A particle in a convex hexagon

The vertices are A(0, 0), B(4, 0), C(6, 3), D(7, 7), E(1, 7) and F(0, 2). Bound the lowest eigenvalue λ of the continuum −∇² with hard walls.

Bounds are rounded outwards (lower ones down, upper ones up), and mean energies are rounded up. Gaps and errors come from the printed bounds.

Each side has a linear function d that vanishes on it, and a point's distance from it is d/|∇d|.

side | function | length | value at (3, 4) | length/distance
AB | d₁ = y | 4 | 4 | 1
BC | d₂ = 2y + 12 − 3x | √13 | 11 | 13/11
CD | d₃ = y + 21 − 4x | √17 | 13 | 17/13
DE | d₄ = 7 − y | 6 | 3 | 2
EF | d₅ = 5x + 2 − y | √26 | 13 | 2
FA | d₆ = x | 2 | 3 | 2/3

The area is S = 38.5, the perimeter P = 24.828, and the last column adds up to Q = 8.1562. As 5d₂ + 7d₄ + 3d₅ = 115, the inradius is R ≤ 115/(5√13 + 7 + 3√26) ≤ 2.852. With j = 2.4048255… the first zero of J₀, the classical inequalities for convex regions give:

name | inequality | bound
Hersch | λ ≥ (π/2R)² | 0.3033
Makai | λ ≥ (πP/4S)² | 0.2565
Faber–Krahn | λ ≥ πj²/S | 0.4719
Pólya–Szegő | λ ≤ j²Q/2S | 0.6126
Pólya | λ ≤ (πP/2S)² | 1.027

Next, |∇ψ|² = (∂yψ)² + (∂xψ)². The longest chords in these directions are 7×(0, 1) (between E and (1, 0)) and 6×(1, 0) (between E and D). On a chord t×v, the squared derivative along v costs at least π²/t², so λ ≥ π²(1/49 + 1/36) ≥ 0.4755.

Barta's bound is the infimum of −∇²φ/φ for a positive φ. With φ = d₁^0.9 d₂^0.2 d₃^0.8 d₄^0.9 d₅^0.7 d₆^0.3 that ratio is

0.09/d₁² + 2.08/d₂² + 2.72/d₃² + 0.09/d₄² + 5.46/d₅² + 0.21/d₆² − 0.72/(d₁d₂) − 1.44/(d₁d₃) + 1.62/(d₁d₄) + 1.26/(d₁d₅) − 4.48/(d₂d₃) + 0.72/(d₂d₄) + 4.76/(d₂d₅) + 0.36/(d₂d₆) + 1.44/(d₃d₄) + 23.52/(d₃d₅) + 1.92/(d₃d₆) − 1.26/(d₄d₅) − 2.1/(d₅d₆).

Exact Bernstein coefficients on 11 triangles show it to be at least 0.386. At (3.2, 3.4), where d = (3.4, 9.2, 11.6, 3.6, 14.6, 3.2), it is 0.3874. This bound is below Faber–Krahn's.

Crouzeix–Raviart elements prove λ₂ ≥ 1.10, so Temple's bound is mean − variance/(1.10 − mean). The trial states are d₁d₂d₃d₄d₅d₆ times a polynomial. The mean energy and variance below belong to the polynomial that is best for Temple, and Rayleigh's upper bound has its own.

degree | terms | mean | variance | Temple | Rayleigh | gap/Rayleigh | time
0 | 1 | 0.6183 | 0.27363 | 0.0502 | 0.6183 | 92% | 5 ms
1 | 3 | 0.5731 | 0.2186 | 0.1582 | 0.5689 | 72% | 6 ms
2 | 6 | 0.5996 | 0.18546 | 0.2289 | 0.5486 | 58% | 8 ms
4 | 15 | 0.6263 | 0.1429 | 0.3246 | 0.5377 | 40% | 10 ms
6 | 28 | 0.62965 | 0.11912 | 0.3763 | 0.5343 | 30% | 20 ms
8 | 45 | 0.6242 | 0.10464 | 0.4042 | 0.5330 | 24% | 40 ms

Lehmann–Goerisch with 651 quintic finite-element functions gives 0.5317548 ≤ λ ≤ 0.5317552. Measured from the latter, Temple's error at degree 8 is about 100 times Rayleigh's. At F, with 168.7°, ψ grows as r^1.07, but these polynomials as r².